Ground-state bootstrap of a loop of five Josephson junctions

Superconducting islands 1, 2, 3 and 4 and the ground, 0, are joined by the junctions 1–0, 1–2 (area 2), 2–3, 3–4 and 4–0. A junction of the default area, 1, has capacitance C and Josephson energy 10, in units of e²/2C. A further capacitance C joins each of 1–2, 2–3 and 3–4. H = 4nᵀc⁻¹n + V, where c is the capacitance matrix in units of C, nⱼ = −i ∂/∂φⱼ counts Cooper pairs, with no cut-off, and
  V = −10 cos φ₁ − 10 cos φ₄ − 20 cos(φ₁ − φ₂) − 10 cos(φ₂ − φ₃) − 10 cos(φ₃ − φ₄).
Bound the ground energy E₀ on both sides.

Bounds, including derived ones, are rounded outwards (lower ones down, upper ones up). Gaps and growth factors come from the printed numbers.

Here c = [4, −3, 0, 0; −3, 5, −2, 0; 0, −2, 4, −2; 0, 0, −2, 3], so the charging energy is 2.8n₁² + 4.8n₁n₂ + 3.6n₁n₃ + 2.4n₁n₄ + 3.2n₂² + 4.8n₂n₃ + 3.2n₂n₄ + 3.3n₃² + 4.4n₃n₄ + 2.8n₄². The ground state is invariant under (φ₁, φ₂, φ₃, φ₄) → (−φ₁, −φ₂, −φ₃, −φ₄). For an angle θ, write i[H, θ] = 2κm with [θ, m] = i, and V′ = i[m, V]. The stationarity of m sin tθ is the recursion 2κt⟨m cos tθ m⟩ = ⟨V′ sin tθ⟩ − ½κt³⟨cos tθ⟩. For instance, at t = 1:
  θ = φ₁: κ = 2.8, m = (14n₁ + 12n₂ + 9n₃ + 6n₄)/14, V′ = (70 sin φ₁ + 30 sin φ₄ + 20 sin(φ₁ − φ₂) + 15 sin(φ₂ − φ₃) + 15 sin(φ₃ − φ₄))/7
    ⟨m cos θ m⟩ = (350 − 98⟨cos φ₁⟩ + 100⟨cos φ₂⟩ − 350⟨cos 2φ₁⟩ − 150⟨cos(φ₁ + φ₄)⟩ + 150⟨cos(φ₁ − φ₄)⟩ − 100⟨cos(2φ₁ − φ₂)⟩ − 75⟨cos(φ₁ + φ₂ − φ₃)⟩ − 75⟨cos(φ₁ + φ₃ − φ₄)⟩ + 75⟨cos(φ₁ − φ₃ + φ₄)⟩ + 75⟨cos(φ₁ − φ₂ + φ₃)⟩)/392
  θ = φ₁ − φ₂: κ = 1.2, m = (2n₁ − 4n₂ − 3n₃ − 2n₄)/6, V′ = (10 sin φ₁ − 10 sin φ₄ + 60 sin(φ₁ − φ₂) − 5 sin(φ₂ − φ₃) − 5 sin(φ₃ − φ₄))/3
    ⟨m cos θ m⟩ = (300 + 50⟨cos φ₂⟩ + 25⟨cos(φ₁ − φ₃)⟩ − 18⟨cos(φ₁ − φ₂)⟩ − 50⟨cos(2φ₁ − φ₂)⟩ + 50⟨cos(φ₁ − φ₂ + φ₄)⟩ − 50⟨cos(φ₁ − φ₂ − φ₄)⟩ − 300⟨cos(2φ₁ − 2φ₂)⟩ + 25⟨cos(φ₁ − φ₂ + φ₃ − φ₄)⟩ − 25⟨cos(φ₁ − φ₂ − φ₃ + φ₄)⟩ − 25⟨cos(φ₁ − 2φ₂ + φ₃)⟩)/72

For a real periodic F, H is the local energy ε = (H exp F)/exp F plus a positive form in the operators ∂ⱼ − ∂ⱼF. Take
  F = 1.1 cos φ₁ + 1.1 cos φ₄ + 2.7 cos(φ₁ − φ₂) + 1.6 cos(φ₂ − φ₃) + 1.6 cos(φ₃ − φ₄)
  ∂₁F = −1.1 sin φ₁ − 2.7 sin(φ₁ − φ₂)
  ∂₂F = 2.7 sin(φ₁ − φ₂) − 1.6 sin(φ₂ − φ₃)
  ∂₃F = 1.6 sin(φ₂ − φ₃) − 1.6 sin(φ₃ − φ₄)
  ∂₄F = −1.1 sin φ₄ + 1.6 sin(φ₃ − φ₄)
  ε = −12.114 − 6.92 cos φ₁ − 1.188 cos φ₂ − 1.056 cos φ₃ − 6.92 cos φ₄ + 1.694 cos 2φ₁ + 1.452 cos(φ₁ + φ₄) − 1.452 cos(φ₁ − φ₄) − 0.864 cos(φ₁ − φ₃) − 16.76 cos(φ₁ − φ₂) − 0.768 cos(φ₂ − φ₄) − 7.28 cos(φ₂ − φ₃) − 7.28 cos(φ₃ − φ₄) + 1.694 cos 2φ₄ + 1.188 cos(2φ₁ − φ₂) + 1.056 cos(φ₁ + φ₂ − φ₃) + 1.056 cos(φ₁ + φ₃ − φ₄) − 1.056 cos(φ₁ − φ₃ + φ₄) − 1.056 cos(φ₁ − φ₂ + φ₃) − 1.188 cos(φ₁ − φ₂ + φ₄) + 1.188 cos(φ₁ − φ₂ − φ₄) − 1.056 cos(φ₂ − φ₃ + φ₄) + 1.056 cos(φ₂ − φ₃ − φ₄) + 1.056 cos(φ₃ − 2φ₄) + 4.374 cos(2φ₁ − 2φ₂) − 0.864 cos(φ₁ − φ₂ + φ₃ − φ₄) + 0.864 cos(φ₁ − φ₂ − φ₃ + φ₄) + 0.864 cos(φ₁ − 2φ₂ + φ₃) + 2.176 cos(2φ₂ − 2φ₃) + 0.768 cos(φ₂ − 2φ₃ + φ₄) + 2.176 cos(2φ₃ − 2φ₄)
A sum of squares proves ε ≥ −46.9, so E₀ ≥ −46.9.

At level L, an operator O combines products of up to L of V's exponentials, and of up to L − 1 with one nⱼ. Every state has ⟨O†O⟩ ≥ 0, and the ground state is stationary and has ⟨O†[H, O]⟩ ≥ 0 too. The least and greatest ⟨H⟩ that they allow bound E₀, by exactly checked semidefinite duals. The gap is from the lower bound to the best trial energy, relative to the zero-point energy, E₀ − min V ≈ 14.5.

L | operators | lower, from ⟨O†O⟩ alone | lower | upper | gap | seconds
1 | 15 | −46.50 | −46.38 | none | 0.057 | 0.1
2 | 105 | −45.568 | −45.5528 | −40.1 | 3.2×10⁻⁴ | 170

Trial states give E₀ ≤ −36.9 (a product state) and E₀ ≤ −45.5481 (all |nⱼ| ≤ 9). With constraints left out at level 2:

restriction | lower | distance from the best trial energy grows by
no exponential multiplies an nⱼ | −45.66 | ×24
no new operator uses φ₁ | −45.565 | ×3.6
no new operator uses φ₁ − φ₂ | −45.574 | ×5.5

The constraints bound other means too. The last two columns are uncertified.

mean of | certified at level 2, with ⟨H⟩ ≤ the trial energy | an optimum of ⟨O†O⟩ ≥ 0 at level 1 | product state
cos φ₁ | [0.83543, 0.83628] | 0.84 | 0.89
cos(φ₁ − φ₂) | [0.91784, 0.91812] | 0.92 | 0.78

With a flux phase of π on junction 3–4 instead, level 2 and a trial state put E₀ in [−36.766, −36.699], higher by at least 8.78. The harmonic approximation min V + ½Σω, with min V ≈ −60 and ω ≈ 6.32, 6.93, 7.75, 8.94, gives −45.03, which is provably too high.